How many s, p, d and f electrons does Ce¹⁵⁺ have?

Ce¹⁵⁺ (technetium-like cerium) has 43 electrons and a fixed nucleus, with H = Σᵢ(−½∇ᵢ² − 58/rᵢ) + W (continuum, nonrelativistic, atomic units), where W sums 1/rᵢⱼ over 903 pairs. Let n count the electrons with orbital angular momentum l. Bound ⟨n⟩ in an exact ground state, of energy E.

Bounds are rounded outwards (lower ones down, upper ones up). The gap and percentages come from the printed numbers.

The Hartree–Fock determinant [Kr] 4d⁷ ⁴F gives E ≤ −8491. So for any number t, a lower bound L on H + tn gives, in the ground state, t⟨n⟩ ≥ L − E ≥ L + 8491. Smearing the 43 electrons to Gaussians of width s lowers their repulsion, and their difference from a screening charge (charges q shaped like exp(−r²/a²)) has a positive Coulomb energy. Dropping that square gives Onsager's inequality W ≥ Σᵢu(rᵢ) − D, with u(r) = maxₛ[Σq erf(r/√(a² + s²))/r − 1/(√(2π)s)] and D = ΣΣqq′/√(π(a² + a′²)). That leaves independent electrons, whose lowest levels we add up. At t = 0, (q, a) = (1.7, 0.026), (6, 0.074), (16.6, 0.2), (18.5, 0.55) gives D ≤ 2750.24 (the unrounded sum of self-energies near 44.3, 194, 550, 248 and cross terms near 147, 158, 64.5, 527, 226, 592). At a few radii, with one term for each Gaussian and the smeared electron's self-energy last, adding the terms as rounded:

r | best s | u(r) | screened charge 58 − ru
0.02 | 0.019 | 53 + 87 + 93 + 38 − 21 = 250 | 53.0
0.05 | 0.028 | 31.8 + 75.4 + 90.9 + 37.8 − 14.2 = 221.7 | 46.9
0.1 | 0.043 | 16.9 + 54.1 + 84.8 + 37.4 − 9.3 = 183.9 | 39.6
0.2 | 0.072 | 8.5 + 29.8 + 67.8 + 36.1 − 5.5 = 136.7 | 30.7
0.5 | 0.17 | 3.40 + 12.00 + 32.97 + 28.88 − 2.35 = 74.90 | 20.6
1 | 0.36 | 1.70 + 6.00 + 16.59 + 17.92 − 1.11 = 41.10 | 16.9
2 | 0.86 | 0.85 + 3.00 + 8.29 + 9.20 − 0.46 = 20.88 | 16.2

Lower bounds on the filled levels of −½∇² − 58/r + u are 1s² −1438.83, 2s² −237.44, 2p⁶ −226.50, 3s² −61.59, 3p⁶ −56.66, 3d¹⁰ −47.25, 4s² −21.49, 4p⁶ −19.53, 4d⁷ −16.00, so E ≥ −5919.34 − 2750.24 ≥ −8670. That gap, 179 or 2.1% of the upper bound's size, gets divided by t, so t can't be small, while a large t distorts the atom.

The term tn shifts every level of one l by t, so t > 0 bounds the count from below and t < 0 from above. Each time the screening is refitted and the levels are refilled. An l that the determinant leaves empty is only lowered. The table has the best t of a round series, and, if that gives information, a smaller and a larger one.

l | t | L | count
s | 100 | −8162 | ≥ 3.2
s | 200 | −7762 | ≥ 3.6
s | 500 | −7098 | ≥ 2.7
s | −15 | −8819 | ≤ 21.9
s | −30 | −9074 | ≤ 19.5
s | −70 | −9930 | ≤ 20.6
p | 20 | −8396 | ≥ 4.7
p | 50 | −8053 | ≥ 8.7
p | 100 | −7753 | ≥ 7.3
p | −20 | −9118 | ≤ 31.4
p | −50 | −9931 | ≤ 28.8
p | −100 | −11697 | ≤ 32.1
d | 20 | −8440 | ≥ 2.5
d | 50 | −8223 | ≥ 5.3
d | 100 | −8223 | ≥ 2.6
d | −20 | −9096 | ≤ 30.3
d | −50 | −9846 | ≤ 27.1
d | −100 | −11423 | ≤ 29.4
f | −20 | −8867 | ≤ 18.8
f | −50 | −9340 | ≤ 17.0
f | −100 | −10787 | ≤ 23.0

With the s levels raised by 200, (q, a) = (1.8, 0.026), (5.9, 0.076), (14.8, 0.19), (20.4, 0.55) gives D ≤ 2686.98 and, per electron, the lower bounds 1s² −1241.16, 2p⁶ −229.00, 3p⁶ −58.42, 3d¹⁰ −49.17, 2s² −39.88, 4p⁶ −19.99, 4d¹⁰ −16.44, 4f −12.12, so H + tn ≥ −5074.76 − 2686.98 ≥ −7762. Compared with t = 0, the filling has 3 more in 4d and 1 more in 4f, with 2 fewer in 3s and 2 fewer in 4s. Hence the s count is ≥ (−7762 + 8491)/200 ≥ 3.6.

With the p levels lowered by 50, (q, a) = (2.3, 0.029), (7.7, 0.089), (18.5, 0.25), (13.8, 1) gives D ≤ 2405.35 and, per electron, the lower bounds 1s² −1449.33, 2p⁶ −287.70, 2s² −248.59, 3p⁶ −115.96, 4p⁶ −75.32, 3s² −70.74, 5p⁶ −62.09, 3d¹⁰ −57.01, 6p³ −56.97, so H + tn ≥ −7524.75 − 2405.35 ≥ −9931. Compared with t = 0, the filling has 6 more in 5p and 3 more in 6p, with 2 fewer in 4s and 7 fewer in 4d. Hence the p count is ≤ (−9931 + 8491)/(−50) ≤ 28.8.

With the d levels lowered by 50, (q, a) = (2.1, 0.028), (7.8, 0.088), (18.8, 0.24), (13.8, 0.74) gives D ≤ 2644.09 and, per electron, the lower bounds 1s² −1441.33, 2s² −240.22, 2p⁶ −229.25, 3d¹⁰ −100.14, 4d¹⁰ −68.01, 3s² −64.44, 3p⁶ −59.53, 5d⁵ −59.02, so H + tn ≥ −7201.26 − 2644.09 ≥ −9846. Compared with t = 0, the filling has 3 more in 4d and 5 more in 5d, with 2 fewer in 4s and 6 fewer in 4p. Hence the d count is ≤ (−9846 + 8491)/(−50) ≤ 27.1.

Taking the best rows, and that each count lies between 0 and 43:

l | determinant | certified
s | 2 + 2 + 2 + 2 | 3.6 to 19.5
p | 6 + 6 + 6 | 8.7 to 28.8
d | 10 + 7 | 5.3 to 27.1
f | 0 | 0.0 to 17.0

The lower bounds account for 17.6 of the 43 electrons, or 41%. The table shows a positive mean count for s, p and d, and leaves that open for f.